A local average in the lattice gas with at most two particles to a bond on the cubic net of linked octahedra

The infinite cubic net of linked octahedra has sites A to F in each cell (x,y,z). The bonds are A–B, A–C, A–D, A–E, A–F(0,0,−1), B–C, B–D, B–E(0,−1,0), B–F, C–D(−1,0,0), C–E, C–F, D–E, D–F, E–F and their translates, where a bare letter means cell 0. Each site holds n = 0 to 2 particles, and cᵢⱼ is 1 if nᵢ + nⱼ > 2 and otherwise 0. The Boltzmann weight has a factor (1 − cᵢⱼ) for each bond and (2/3)^nᵢ for each site. Bound ⟨nᵢ⟩ on site C, averaged over the lattice's symmetries, in any periodic Gibbs state.

Bounds are rounded outwards (lower ones down, upper ones up), and the gaps between them come from the printed numbers.

Averaging over lattice symmetries keeps a state Gibbs. In a Gibbs state any finite set of free sites has Boltzmann probabilities given its boundary (the Dobrushin–Lanford–Ruelle equations), but the boundary's distribution is unknown. So any quantity's average lies between its least and greatest conditional mean, and terms that average to zero by symmetry may be added to it first. The tables give these conditional means, with one boundary state for each distinct row of means, and in each ⟨X⟩ is the wanted average. Boundary states that break an exclusion, or leave the free sites no allowed state, cannot occur and are left out.

Let site 0 = A be free, with the boundary 1 = B, 2 = C, 3 = D, 4 = E, 5 = F(0,0,−1). Take X = n₀, Y = n₀², V = (n₁² + n₂² + n₃² + n₄² + n₅²)/5 and W = (n₁ + n₂ + n₃ + n₄ + n₅)/5. By symmetry ⟨Y⟩ = ⟨V⟩ and ⟨X⟩ = ⟨W⟩.
boundary | odds 0:1:2 | X | Y | V | W | X − (9/10)(Y − V) + (9/10)(X − W) | X − (14/57)(Y − V) + (1/14)(X − W)
00000 | 9:6:4 | 14/19 | 22/19 | 0 | 0 | 34/95 | 547/1083
00001 | 3:2:0 | 2/5 | 2/5 | 1/5 | 1/5 | 0.400 | 0.365
00002 | 1:0:0 | 0 | 0 | 4/5 | 2/5 | 0.360 | 0.168
00011 | 3:2:0 | 2/5 | 2/5 | 2/5 | 2/5 | 0.400 | 0.400
00012 | 1:0:0 | 0 | 0 | 1 | 3/5 | 0.360 | 0.203
00022 | 1:0:0 | 0 | 0 | 8/5 | 4/5 | 0.720 | 0.336
00111 | 3:2:0 | 2/5 | 2/5 | 3/5 | 3/5 | 0.400 | 0.435
00112 | 1:0:0 | 0 | 0 | 6/5 | 4/5 | 0.360 | 0.238
01111 | 3:2:0 | 2/5 | 2/5 | 4/5 | 4/5 | 0.400 | 0.470
01112 | 1:0:0 | 0 | 0 | 7/5 | 1 | 0.360 | 0.272
01202 | 1:0:0 | 0 | 0 | 9/5 | 1 | 0.720 | 0.371
02202 | 1:0:0 | 0 | 0 | 12/5 | 6/5 | 1.080 | 0.504
11111 | 3:2:0 | 2/5 | 2/5 | 1 | 1 | 0.400 | 0.505
11112 | 1:0:0 | 0 | 0 | 8/5 | 6/5 | 0.360 | 0.307
X − (9/10)(Y − V) + (9/10)(X − W) is least at 00000, so ⟨X⟩ ≥ 34/95. X − (14/57)(Y − V) + (1/14)(X − W) is greatest at 00000, so ⟨X⟩ ≤ 547/1083.

Let sites 0 = F(0,0,−1) and 1 = A be free, with the boundary 2 = B(0,0,−1), 3 = C(0,0,−1), 4 = D(0,0,−1), 5 = E(0,0,−1), 6 = B, 7 = C, 8 = D, 9 = E. Take X = (n₀ + n₁)/2, Y = (n₀² + n₁²)/2, V = (n₂² + n₃² + n₄² + n₅² + n₆² + n₇² + n₈² + n₉²)/8 and W = (n₂ + n₃ + n₄ + n₅ + n₆ + n₇ + n₈ + n₉)/8. By symmetry ⟨Y⟩ = ⟨V⟩ and ⟨X⟩ = ⟨W⟩.
boundary | odds 00:01:02:10:11:20 | X | Y | V | W | X − (4/5)(Y − V) + (41/49)(X − W) | X − (1/4)(Y − V) + (2/11)(X − W)
00000000 | 9:6:4:6:4:4 | 6/11 | 26/33 | 0 | 0 | 3004/8085 | 0.448
00000001 | 9:6:0:6:4:4 | 14/29 | 18/29 | 1/8 | 1/8 | 0.386 | 0.424
00000002 | 9:0:0:6:0:4 | 7/19 | 11/19 | 1/2 | 1/4 | 0.404 | 0.370
00000011 | 9:6:0:6:4:4 | 14/29 | 18/29 | 1/4 | 1/4 | 0.381 | 0.432
00000111 | 9:6:0:6:4:4 | 14/29 | 18/29 | 3/8 | 3/8 | 0.376 | 0.441
00000120 | 9:0:0:6:0:4 | 7/19 | 11/19 | 5/8 | 3/8 | 0.400 | 0.379
00000220 | 9:0:0:6:0:4 | 7/19 | 11/19 | 1 | 1/2 | 0.595 | 94/209
00001111 | 9:6:0:6:4:4 | 14/29 | 18/29 | 1/2 | 1/2 | 0.372 | 0.449
00010001 | 9:6:0:6:4:0 | 2/5 | 2/5 | 1/4 | 1/4 | 0.406 | 0.390
00010002 | 3:0:0:2:0:0 | 1/5 | 1/5 | 5/8 | 3/8 | 0.394 | 0.274
00010011 | 9:6:0:6:4:0 | 2/5 | 2/5 | 3/8 | 3/8 | 0.401 | 0.398
00010111 | 9:6:0:6:4:0 | 2/5 | 2/5 | 1/2 | 1/2 | 0.396 | 0.407
00010120 | 3:0:0:2:0:0 | 1/5 | 1/5 | 3/4 | 1/2 | 0.389 | 0.283
00010220 | 3:0:0:2:0:0 | 1/5 | 1/5 | 9/8 | 5/8 | 0.584 | 0.354
00011111 | 9:6:0:6:4:0 | 2/5 | 2/5 | 5/8 | 5/8 | 0.392 | 0.415
00020002 | 1:0:0:0:0:0 | 0 | 0 | 1 | 1/2 | 0.382 | 0.159
00020111 | 3:2:0:0:0:0 | 1/5 | 1/5 | 7/8 | 5/8 | 0.384 | 0.291
00020120 | 1:0:0:0:0:0 | 0 | 0 | 9/8 | 5/8 | 0.377 | 0.168
00020220 | 1:0:0:0:0:0 | 0 | 0 | 3/2 | 3/4 | 0.572 | 0.239
00021111 | 3:2:0:0:0:0 | 1/5 | 1/5 | 1 | 3/4 | 0.380 | 0.300
00110220 | 3:0:0:2:0:0 | 1/5 | 1/5 | 5/4 | 3/4 | 0.580 | 0.363
00111111 | 9:6:0:6:4:0 | 2/5 | 2/5 | 3/4 | 3/4 | 0.387 | 0.424
01110220 | 3:0:0:2:0:0 | 1/5 | 1/5 | 11/8 | 7/8 | 0.575 | 0.371
01111111 | 9:6:0:6:4:0 | 2/5 | 2/5 | 7/8 | 7/8 | 0.383 | 0.432
01200120 | 1:0:0:0:0:0 | 0 | 0 | 5/4 | 3/4 | 0.372 | 0.176
01200220 | 1:0:0:0:0:0 | 0 | 0 | 13/8 | 7/8 | 0.568 | 0.247
01201111 | 3:2:0:0:0:0 | 1/5 | 1/5 | 9/8 | 7/8 | 0.375 | 0.309
02200220 | 1:0:0:0:0:0 | 0 | 0 | 2 | 1 | 0.763 | 0.318
02201111 | 3:2:0:0:0:0 | 1/5 | 1/5 | 3/2 | 1 | 0.571 | 0.380
11111111 | 9:6:0:6:4:0 | 2/5 | 2/5 | 1 | 1 | 0.378 | 0.441
X − (4/5)(Y − V) + (41/49)(X − W) is least at 00000000, so ⟨X⟩ ≥ 3004/8085. X − (1/4)(Y − V) + (2/11)(X − W) is greatest at 00000220, so ⟨X⟩ ≤ 94/209.

Using every such identity gives a linear program for the boundary states' probabilities. Each row below adds one set of free sites, which replaces any that it contains. Gaps are relative to |⟨nᵢ⟩|, which is 0.396 at the last row's midpoint.
region added | unknowns | ⟨nᵢ⟩ ≥ | ⟨nᵢ⟩ ≤ | gap | time
each single site | 27 | 0.358 | 0.460 | 26% | 0.01 s
A, B | 90 | 0.3917 | 0.3985 | 1.7% | 0.02 s
F(0,0,−1), A | 172 | 0.3923 | 0.3979 | 1.4% | 0.05 s
A, B, C | 156 | 0.3923 | 0.3979 | 1.4% | 0.04 s
A, B, E | 336 | 0.3933 | 0.3979 | 1.2% | 0.2 s
A, B, E, F | 282 | 0.3933 | 0.3979 | 1.2% | 0.1 s
A, B, C, D, E | 271 | 0.3933 | 0.3979 | 1.2% | 0.2 s
A, B, C, D, E, F | 138 | 0.3933 | 0.3979 | 1.2% | 0.07 s

In row 4, the range is [0.0000, 0.4597] from one region and its own symmetries alone, [0.3828, 0.4086] with identities between single sites and [0.3901, 0.3988] with those between pairs. The largest shifts, in total variation, that each neighbour alone can cause in a site's distribution sum to as much as 5×10/19 ≈ 2.63, so Dobrushin's criterion does not apply. With the weight (2/3)^(nᵢ) changed to w^(nᵢ), row 4 gives [0.2588, 0.2614] at w = 1/3, [0.3333, 0.3378] at w = 1/2, [0.4323, 0.4382] at w = 4/5 and [0.4528, 0.4586] at w = 7/8.